Six impenetrable particles of unequal masses

Point particles of masses 2, 2, 6, 2, 6 and 3 keep that order in a hard box of length 1. H = −Σ(1/mᵢ)∂ᵢ², and ψ vanishes at every contact, so this is a billiard in a 6-simplex. Bound its ground energy E, in units of π².

Bounds are rounded outwards (lower ones down, upper ones up). Percentages come from the printed bounds.

Equal masses m are free fermions with E = 91/m, and adding mass lowers E, so 91/6 ≤ E ≤ 91/2.

Let s₀, …, s₆ be the gaps. Their product φ is positive, and its local energy Hφ/φ, whose minimum is a lower bound (Barta), is 1/(s₀s₁) + 1/(s₁s₂) + 1/(3s₂s₃) + 1/(s₃s₄) + 1/(3s₄s₅) + 2/(3s₅s₆). Apply AM–GM with the weights (8, 7, 3, 8, 3, 8)/37. The resulting monomial is least at s = (8, 15, 10, 11, 11, 11, 8)/74, so π²E ≥ 8×37³/(8¹⁶·10¹⁰·11³³·14⁷·15¹⁵·16¹⁶·18⁶·24⁸)^(1/37), or E ≥ 20.29.

Dropping the kinetic energy of every (k + 1)-th particle turns it into a wall that may stand anywhere. A block between walls costs e/length², and by Hölder the blocks together cost at least (Σ∛e)³. Unequal blocks are triangles and tetrahedra, certified by finite elements. Their e and all cube roots are rounded down.

k | frozen particles | blocks' masses and e | cost
1 | 1, 3, 5 | (2) 1/2; (2) 1/2; (3) 1/3 | (0.793 + 0.793 + 0.693)³ ≥ 11.83
1 | 2, 4, 6 | (2) 1/2; (6) 1/6; (6) 1/6 | (0.793 + 0.550 + 0.550)³ ≥ 6.783
2 | 1, 4 | (2, 6) 1.555; (6, 3) 1.214 | (1.158 + 1.066)³ ≥ 11.00
2 | 2, 5 | (2) 1/2; (6, 2) 1.555; (3) 1/3 | (0.793 + 1.158 + 0.693)³ ≥ 18.48
2 | 3, 6 | (2, 2) 5/2; (2, 6) 1.555 | (1.357 + 1.158)³ ≥ 15.90
3 | 1, 5 | (2, 6, 2) 5.418; (3) 1/3 | (1.756 + 0.693)³ ≥ 14.68
3 | 2, 6 | (2) 1/2; (6, 2, 6) 3.514 | (0.793 + 1.520)³ ≥ 12.37
3 | 3 | (2, 2) 5/2; (2, 6, 3) 4.622 | (1.357 + 1.665)³ ≥ 27.59
3 | 4 | (2, 2, 6) 5.063; (6, 3) 1.214 | (1.717 + 1.066)³ ≥ 21.55

Each particle moves in k of its k + 1 rows, so E ≥ 11.83 + 6.783 ≥ 18.61, E ≥ (11.00 + 18.48 + 15.90)/2 ≥ 22.69 and E ≥ (14.68 + 12.37 + 27.59 + 21.55)/3 ≥ 25.39. From above, try Πsᵃ, with a power a for each gap.

gap | adjacent Σ1/m | a | Σ(1/m)/(2a − 1) | mean s
s₀ | 1/2 | 5/4 | 1/3 | 3.5/27 = 0.130
s₁ | 1/2 + 1/2 = 1 | 7/4 | 2/5 | 4.5/27 = 0.167
s₂ | 1/2 + 1/6 = 2/3 | 3/2 | 1/3 | 4/27 = 0.148
s₃ | 1/6 + 1/2 = 2/3 | 3/2 | 1/3 | 4/27 = 0.148
s₄ | 1/2 + 1/6 = 2/3 | 3/2 | 1/3 | 4/27 = 0.148
s₅ | 1/6 + 1/3 = 1/2 | 5/4 | 1/3 | 3.5/27 = 0.130
s₆ | 1/3 | 5/4 | 2/9 | 3.5/27 = 0.130

With Σ(2a + 1) = 27 and the fourth column's sum, Dirichlet's integral gives π²E ≤ 26×25×(103/45)/4. A polynomial factor improves on it:

degree | terms | E ≤ | excess over 27.59 | time
0 | 1 | 37.69 | 37% | 5 ms
1 | 7 | 37.47 | 36% | 5 ms
2 | 28 | 34.40 | 25% | 7 ms
3 | 84 | 33.79 | 22% | 10 ms

So 27.59 ≤ E ≤ 33.79, where the lower bound is the cost of freezing particle 3, since each row is a bound by itself. The last trial state has the mean gaps (0.134, 0.171, 0.150, 0.148, 0.148, 0.133, 0.116).